Weighted clusters for the spin-1/2 ring-exchange model on the line graph of the kagome lattice, J = (0.3, 0.2, 1), K = 0.3

Spins 1/2 sit on the infinite line graph of the kagome lattice (a site on each of its bonds, with two sites joined if those bonds meet). Its 2D cell has six sites (A1 to A6), and A2(0,1) is A2 shifted by (0,1) cells. Each cell's 18 bonds form three symmetry classes:
class 1, J₁ = 0.3: A1–A3, A1–A5, A2–A4, A2–A6, A3–A5, A4–A6 (making triangles)
class 2, J₂ = 0.2: A1–A2, A1–A2(0,1), A3–A4, A3–A4(1,0), A5–A6(1,0), A5–A6(0,1) (making chains)
class 3, J₃ = 1: A1–A4, A1–A6(0,1), A2–A3, A2–A5(0,−1), A3–A6(1,0), A4–A5(−1,0) (making hexagons)
H = Σ J Sᵢ·Sⱼ + K Σ R counts each bond once, with K = 0.3 and ħ = 1. Each cell has a term R on the rings A1–A2–A4–A3, A1–A2(0,1)–A6(0,1)–A5 and A3–A4(1,0)–A6(1,0)–A5. It is the cyclic permutation of the four spins plus its inverse. Bound the ground-state energy per site, e.

Bounds are rounded outwards (lower ones down, upper ones up). Gaps and percentages come from the printed numbers.

Let c₁, c₂, c₃ be the means of ⟨S·S⟩ over each class and r that of ⟨R⟩ over the rings. Then e = 0.3 c₁ + 0.2 c₂ + c₃ + 0.15 r. One bond has S·S = −3/4, 1/4 at total spin 0, 1, with levels −0.225, 0.075 in class 1; −0.15, 0.05 in class 2; −0.75, 0.25 in class 3. R lies between −2 and 2. Term by term, e ≥ −0.225 − 0.15 − 0.75 − (1/2) × 0.6 = −1.4250.

Any state bounds e from above. These repeat a unit along the given cell vectors, perhaps with commuting or disjoint gates on top, so that interval arithmetic can evaluate them on the infinite lattice.
optimized unit | repeated by | e ≤
18 unentangled spins | (1,1) (1,−2) | −0.3270
two 12-site clusters | (2,−2) (1,1) | −0.6145
two 12-site clusters joined by three 4-site and four 3-site gates | (2,−2) (1,1) | −0.6148

For Anderson's cluster bound, spread one cell's total couplings, 1.8 for c₁, 1.2 for c₂, 6 for c₃ and 0.9 for r, over the matching terms in a cluster, to make an operator W. Averaged over its symmetry copies, ⟨W⟩ = 6e in the ground state, so e ≥ λ/6 for its lowest eigenvalue λ. The weights can be tuned, and other terms added with weights that cancel over equivalent places, since neither changes that average. These are six of 48 clusters tried with tuned weights, each the best trade-off of bound and simplicity in its size range, except IV, picked as a weaker contrast:
I, a tetrahedron with two of its ten neighbours: A1, A2, A3, A4, A5, A6(0,1)
II, a triangle with five of its nine neighbours: A1, A2, A4, A3, A6, A5(−1,0), A3(−1,0), A5(0,−1)
III, a class-3 hexagon with five of its twelve neighbours: A1, A4, A5(−1,0), A2(−1,1), A3(−1,1), A6(0,1), A1(−1,1), A5(−1,1), A4(−1,1), A4(0,1), A2(0,1)
IV, a class-1 triangle with its six neighbours and three further sites: A1, A3, A5, A2, A4, A2(0,1), A4(1,0), A6(1,0), A6(0,1), A6, A2(1,0), A4(0,1)
V, A1 with its six neighbours and six further sites: A1, A3, A5, A4, A6(0,1), A2, A2(0,1), A6, A4(0,1), A5(−1,0), A3(−1,1), A3(−1,0), A5(−1,1)
VI, A1 with its six neighbours and seven further sites: A1, A4, A6(0,1), A5(−1,0), A3(−1,1), A2(−1,1), A3, A5, A2, A2(0,1), A6, A4(0,1), A3(−1,0), A5(−1,1)

The table has certified lower bounds on e, with the number of free weights in brackets. The gap is from a row's best bound to the best trial state's energy, relative to 0.6523, that state's depth below the infinite-temperature energy 0.0375.
cluster | sites | bonds by class | equal weights | tuned weights | added pair terms | added four-site terms | gap | seconds
I | 6 | 4+3+3 | −0.8762 | −0.6888 (7) | −0.6882 (9) | −0.6837 (21) | 11% | 0.1
II | 8 | 5+5+5 | −0.7748 | −0.6743 (13) | −0.6741 (22) | −0.6732 (160) | 9.0% | 0.6
III | 11 | 7+5+8 | −0.7603 | −0.6347 (18) | −0.6329 (44) | not run | 2.8% | 1
IV | 12 | 12+6+6 | −0.7149 | −0.6732 (2) | −0.6725 (3) | −0.6724 (11) | 8.8% | 0.7
V | 13 | 11+8+8 | −0.8369 | −0.6309 (12) | −0.6292 (28) | not run | 2.2% | 3
VI | 14 | 11+8+10 | −0.7982 | −0.6297 (13) | −0.6283 (35) | not run | 2.1% | 11
On VI, tuned weights close 92% of the gap from −0.7982 and added pair terms 0.76%. The 11 sites of III beat the 12 of IV by 0.0395.

Number the sites of VI from 1 to 14. Each row's terms share its weight evenly.
for | terms | equal weight | mean in a ground state of that W | tuned weight
c₁ | 1–7, 1–8 | 18/55 | −0.004 | 0.54
c₁ | 2–9, 3–10 | 18/55 | −0.004 | 0.58
c₁ | 2–11, 3–12 | 18/55 | −0.004 | 0.6
c₁ | 4–13, 5–14 | 18/55 | −0.005 | 0.05
c₁ | 7–8 | 9/55 | −0.036 | 0.01
c₁ | 9–11, 10–12 | 18/55 | −0.035 | 0.02
c₂ | 1–9, 1–10 | 0.3 | 0.004 | 0.43
c₂ | 2–7, 3–8 | 0.3 | 0.004 | 0.39
c₂ | 2–13, 3–14 | 0.3 | 0.004 | 0.23
c₂ | 4–11, 5–12 | 0.3 | 0.005 | 0.15
c₃ | 1–2, 1–3 | 1.2 | −0.448 | 4.39
c₃ | 2–4, 3–5 | 1.2 | −0.501 | 2.39
c₃ | 4–6, 5–6 | 1.2 | −0.448 | 0.39
c₃ | 7–9, 8–10 | 1.2 | −0.747 | −0.75
c₃ | 11–13, 12–14 | 1.2 | −0.748 | −0.42
r | 1–9–2–7, 1–10–3–8 | 0.45 | −1.391 | 0.6
r | 5–12–3–14, 13–2–11–4 | 0.45 | −1.500 | 0.3
Equal weights let c₃ be −0.748 on 11–13 but −0.448 on the equivalent 1–2. Tuning gives these two terms the weights −0.21 and 2.2, and both means become −0.452 in a mixture of the tuned W's lowest states. For total Sᶻ = 0, 1, 2, 3, 4, W's lowest levels are −3.7781, −3.7732, −3.7625, −3.7383, −3.6492, and no other sector goes below the least of them. With these rounded weights, interval Cholesky factorization proves W ≥ −3.7781, so e ≥ −0.6297.

That optimum still tells apart operators that the lattice makes equivalent. Added terms equalize the set below, the best of up to four tried, using three of the 22 further free weights.
added terms | mean beforehand | weight
S·S on 2–12, 3–11 | −0.013 | 0.18
S·S on 4–8, 5–7 | −0.028 | 0.02
S·S on 4–14, 5–13 | −0.057 | −0.1
S·S on 6–9, 6–10 | −0.073 | −0.1
The 17 earlier weights are now 0.56, 0.6, 0.49, 0.12, 0.01, 0.02, 0.31, 0.48, 0.25, 0.16, 4.33, 2.39, 0.46, −0.77, −0.41, 0.59, 0.31. With this rounding, W ≥ −3.7717, so e ≥ −0.6287, a gain of 0.001. The table's −0.6283 comes from a separate certificate, with all 35 free weights tuned to seven decimals.

The best lower bound is the table's entry for VI with added pair terms, whose certificate isn't printed. So −0.6283 ≤ e ≤ −0.6148, which is 0.2878 to 0.3013 below the unentangled state's −0.3270. Diagonalizing 18 sites with periods (1,1) (1,−2) gives an uncertified −0.6241.
uncertified mean | optimum of cluster VI | best trial state | difference × coefficient in e
c₁ | −0.0467 | −0.0071 | 0.0119
c₂ | 0.0138 | 0.0040 | −0.0020
c₃ | −0.4532 | −0.4660 | −0.0128
r | −1.0921 | −0.9835 | 0.0163
The last column adds up to 0.0134, which differs from cluster VI's gap of 0.0135 owing to rounding.

Retuning cluster V, without added terms, at other values of K gives these bounds, beside its uncertified means:
K | e ≥ | c₁ | c₂ | c₃ | r
−0.3 | −0.3407 | −0.14 | 0.10 | −0.43 | −0.75
−0.1 | −0.4270 | −0.11 | 0.09 | −0.46 | −0.93
0.1 | −0.5248 | −0.09 | 0.06 | −0.46 | −1.02
0.5 | −0.7427 | −0.06 | 0.01 | −0.44 | −1.14
0.7 | −0.8584 | −0.06 | −0.001 | −0.43 | −1.17
1.1 | −1.0979 | −0.06 | −0.02 | −0.41 | −1.22
Used as a trial state at another K, the original ground state has energy e + (0.5 r)(K − 0.3), which can't be below that row's bound. Since e ≤ −0.6148, K = 1.1 gives r ≥ (−1.0979 + 0.6148)/0.4 ≥ −1.208 and K = −0.1 gives r ≤ (−0.4270 + 0.6148)/(−0.2) ≤ −0.939.